8 + 1 unequal charges on the sphere S² with the inverse-cube repulsion 1/r³

9 classical particles lie on the unit sphere in ℝ³: 8 of kind A with charge q = 1 and 1 of kind B with charge q = 6. A pair at chord distance r has the energy qq′ times 1/r³. Enclose the lowest total energy E₀.

Bounds are rounded outwards (lower ones down, upper ones up). Unless stated otherwise, gaps come from the printed bounds.

With t = x·y = 1 − r²/2, two unit charges have f(t) = 1/(2 − 2t)^(3/2). The zonal polynomials of S² are P₁ = t, P₂ = (3t² − 1)/2, P₃ = (5t³ − 3t)/2, P₄ = (35t⁴ − 30t² + 3)/8, … By the addition theorem, Σ_ij z_i z_j P_k(t_ij) ≥ 0 for any weights z.

First take z = q. Then any h = Σ c_k P_k ≤ f with c₁, c₂, … ≥ 0 gives E₀ ≥ [196c₀ − 44h(1)]/2, as Σq = 14 and Σq² = 44. That is the Delsarte–Yudin problem for M = 49/11 ≈ 4.455 equal particles. If their low multipoles vanished, a particle's partners would have Σ t^j = M⟨t^j⟩ − 1, with the uniform average ⟨t^j⟩, that is −1, 0.4848, −1, … The best h of degree m touches f at the nodes t of their Gauss or Radau rule, with weights w, and proves 22 Σ w f. The table uses the unrounded t and w.
m | t (w) | f(t) | lower bound
1 | −11/38 (3.45) | 0.2415 | 18.35
2 | −1 (0.35), −0.210 (3.11) | 0.1250, 0.2657 | 19.11

A single h touches f at the same t for all pairs, whatever their charges. Instead give pairs of the kinds a and b their own h_ab = c_ab + Σ G_k[a, b] P_k ≤ f. If the matrices G_k are positive semidefinite, each multipole term T_k = ½ Σ_ij q_i q_j G_k[a_i, a_j] P_k(t_ij) is nonnegative, and E is a constant plus Σ_pairs qq′(f − h_ab) + Σ T_k. A certificate of degree 3, checked in interval arithmetic, is
h_AA = 0.671 + 1.0774 P₁ + 0.7536 P₂ + 0.3304 P₃
h_AB = 0.43286 + 0.4653 P₁ + 0.1694 P₂ + 0.012 P₃
The lone B has no pair of its own, and G_k[B, B] = 0.201, 0.0381, 0.0005. The G_k pass an exact positivity test, with determinants 5.3×10⁻⁵, 1.6×10⁻⁵, 2.1×10⁻⁵. The constant is qq′c_ab for each pair, less ½q² Σ_k G_k[a, a] for each particle:
E₀ ≥ 28 × 0.671 + 48 × 0.43286 − 4 × 2.1614 − 18 × 0.2396 = 26.60688.

Semidefinite programs give the best certificates. The middle columns are the dual optimum's nearest shell with at least 0.05 partners, as t (partners), and are uncertified.
degree | A around A | A around B | lower bound | seconds
1 | −0.001 (7) | −0.353 (8) | 20.67 | 0.08
2 | 0.273 (5.52) | −0.251 (6.86) | 24.57 | 0.1
3 | 0.395 (4.19) | −0.152 (6.38) | 26.610 | 0.1
4 | 0.414 (3.84) | −0.04 (5.12) | 27.196 | 0.2
7 | 0.415 (3.84) | −0.04 (5.12) | 27.199 | 0.3
14 | 0.416 (3.82) | −0.043 (5.14) | 27.202 | 0.6

The best of 800 numerical descents (point group C2v) has its nearest pairs in these ranges (up to four in a row).
pairs | t (partners) | energy of all such pairs
A around A | 0.5 to 0.49 (1.25), 0.42 to 0.41 (1.5), 0.34 (1), −0.41 to −0.43 (1.5) | 14.765
A around B | 0.01 (4), −0.39 (2), −0.86 (2) | 12.796
So 27.202 ≤ E₀ ≤ 27.561. Relative to the upper bound, the gap is 31% with a single h of degree 2, and with matrices 25% at degree 1, 11% at 2, 3.5% at 3, 1.3% at 4, 1.3% at 7 and 1.3% at 14.

From unrounded values, the last gap comes from f − h on AB pairs (23%), T₂ (22%), f − h on AA pairs (22%), T₃ (15%) and other terms, each no larger (18% in all). In the degree-14 certificate, the top eigenvectors of G₁, G₂, …, times the charges, weight a B 2.52, 1.21, −0.06, −1.27 times as much as an A, against the charge ratio 6.